Ground-state bootstrap of an anharmonic well in a magnetic field

A spinless particle of unit mass and charge moves in ℝ³, with ħ = 1, in a uniform field B = 2 along z. H = ½(p − A)² + V, with A = ½B(−y, x, 0) and
  V = (x² − 1)² + 2y² + 0.25x²y² + (z − x²/2)².
Bound the ground energy E₀ on both sides.

Bounds, including those on trial energies, are rounded outwards (lower ones down, upper ones up). Widths, growth factors and percentages come from the printed numbers, and keep two significant digits.

Expanded,
  H = 0.5p_x² + 0.5p_y² + 0.5p_z² − xp_y + yp_x + 1.25x⁴ + 0.25x²y² − x²z − 1.5x² + 2.5y² + z² + 1.
Means are averaged over the symmetries (x, y) → (−x, −y); y → −y with complex conjugation. The equations of motion are
  i[H, x] = p_x + y
  i[H, y] = p_y − x
  i[H, z] = p_z
  i[H, p_x] = p_y − 5x³ − 0.5xy² + 2xz + 3x
  i[H, p_y] = −p_x − 0.5x²y − 5y
  i[H, p_z] = x² − 2z
and stationarity gives
  O = xy: ⟨xp_y⟩ + ⟨yp_x⟩ − ⟨x²⟩ + ⟨y²⟩ = 0
  O = xp_x: ⟨p_x²⟩ + ⟨xp_y⟩ + ⟨yp_x⟩ − 5⟨x⁴⟩ − 0.5⟨x²y²⟩ + 2⟨x²z⟩ + 3⟨x²⟩ = 0
  O = yp_y: ⟨p_y²⟩ − ⟨xp_y⟩ − ⟨yp_x⟩ − 0.5⟨x²y²⟩ − 5⟨y²⟩ = 0
  O = zp_z: ⟨p_z²⟩ + ⟨x²z⟩ − 2⟨z²⟩ = 0
No operator lowers the ground energy, so ⟨O†[H, O]⟩ ≥ 0:
  O = x − iy: −⟨xp_y⟩ + ⟨yp_x⟩ + ⟨x²⟩ + ⟨y²⟩ + 1 ≥ 0
  O = p_x + ip_y: −⟨p_x²⟩ − ⟨p_y²⟩ + 5⟨x³p_y⟩ − 0.5⟨x²yp_x⟩ + 0.5⟨xy²p_y⟩ − 2⟨xzp_y⟩ − 3⟨xp_y⟩ − 5⟨yp_x⟩ + 7.75⟨x²⟩ + 0.25⟨y²⟩ − ⟨z⟩ + 1 ≥ 0
  O = p_x − ip_y: ⟨p_x²⟩ + ⟨p_y²⟩ − 5⟨x³p_y⟩ + 0.5⟨x²yp_x⟩ − 0.5⟨xy²p_y⟩ + 2⟨xzp_y⟩ + 3⟨xp_y⟩ + 5⟨yp_x⟩ + 7.75⟨x²⟩ + 0.25⟨y²⟩ − ⟨z⟩ + 1 ≥ 0
  O = p_x − ix: −⟨p_x²⟩ + ⟨xp_y⟩ − ⟨yp_x⟩ − 5⟨x⁴⟩ − 0.5⟨x²y²⟩ + 2⟨x²z⟩ + 10.5⟨x²⟩ + 0.25⟨y²⟩ − ⟨z⟩ − 1 ≥ 0
  O = p_z − iz: −⟨p_z²⟩ + ⟨x²z⟩ − 2⟨z²⟩ + 1.5 ≥ 0
Products of x and p are Weyl-ordered.

The lowest Landau level and V ≥ 0 give E₀ ≥ 1. With mixed moments, H equals 2.1 + 0.25x²y² + Σ v†Gv, where the positive pivots of G's Gaussian elimination show that it is a sum of squares:
  v = (ip_z, z, x², 1), G = [0.5, 0.701, −0.351, 0; 0.701, 1, −0.5, 0; −0.351, −0.5, 1.25, −1.037; 0, 0, −1.037, 1.144], pivots ≈ 0.50, 0.017, 1.0, 0.069
    v†Gv = 0.5p_z² + 1.25x⁴ − x²z − 2.074x² + z² + 0.443
  v = (p_y, ip_x, iy, x), G = [0.5, −0.321, −1.08, −0.5; −0.321, 0.5, 0.5, 0.463; −1.08, 0.5, 2.5, 0.987; −0.5, 0.463, 0.987, 0.574], pivots ≈ 0.50, 0.29, 0.040, 0.0054
    v†Gv = 0.5p_x² + 0.5p_y² − xp_y + yp_x + 0.574x² + 2.5y² − 1.543
So E₀ ≥ 2.1.

By themselves, squares O†O with O above weight 2 add nothing, since their leading terms can't cancel. They count in the rows that impose both ⟨O†O⟩ ≥ 0 and ⟨O†[H, O]⟩ ≥ 0. The weights are 1 for x and y and 2 for z and each momentum. The table has the least and greatest ⟨H⟩ that the constraints allow, for all O up to a weight, from exactly checked semidefinite duals. The width between them is relative to E₀ − min V ≈ 2.97.

constraints | free moments | lower | upper | width | seconds
squares only | 15 | 2.18 | none | — | 0.07
both, weight 2 | 12 | 2.18 | 3.21 | 0.35 | 0.1
both, weight 3 | 34 | 2.938 | 3.14 | 0.068 | 0.3
both, weight 4 | 69 | 2.968146 | 2.96834 | 6.5×10⁻⁵ | 2
both, weight 5 | 146 | 2.96817737 | 2.96817805 | 2.3×10⁻⁷ | 26

A trial state with 24 oscillator states a mode gives E₀ ≤ 2.96817750. With constraints left out at weight 4, each bound's distance from the opposite end of the best interval, [2.96817737, 2.96817750], grows by the factor in brackets:

restriction | lower | upper
momenta appear in no product | 2.919 (×1600) | 3.19 (×1400)
no product of two momenta | 2.96793 (×7.9) | 2.9767 (×52)
no O above weight 2 mixes variables | 2.937 (×990) | 3.10 (×810)
⟨O†[H, O]⟩ ≥ 0 only to weight 3, stationarity kept | 2.956 (×390) | 3.13 (×1000)
⟨O†O⟩ only to weight 3 | 2.96783 (×11) | 2.979 (×67)

With ⟨H⟩ at most the trial state's energy, the constraints bound other means, beside uncertified values.

mean of | certified at weight 4 | an optimum with squares only
L = xp_y − yp_x | [0.15985, 0.16011] | 0.58
x² + y² | [0.71011, 0.71033] | 1.23
x² − y² | [0.30898, 0.30921] | 0.84
(x² + y²)² | [0.90651, 0.90689] | not fixed

The trial states (x + iy)ᵐ exp(−(x² + y²)/4v − z²/1.4) have energies
  m = 0: 0.25/v + 239/140 + v + 4v² ≤ 3.194 at v = 0.28
  m = 1: 0.5/v + 99/140 + 2v + 12v² ≤ 3.958 at v = 0.25
At B = 0, weight 4 and a trial state put the ground energy in [2.67131, 2.67146], so the diamagnetic shift is in [0.296717, 0.296868]. Keeping the zero-field state adds B²⟨x² + y²⟩/8 ≈ 0.3859, which is 30% above the shift's upper bound. In other fields, at weight 4:

B | E₀ | ⟨xp_y − yp_x⟩
1 | [2.74999, 2.75028] | [0.0683, 0.0687]
3 | [3.28574, 3.28628] | [0.3000, 0.3016]
4 | [3.6633, 3.6670] | [0.518, 0.535]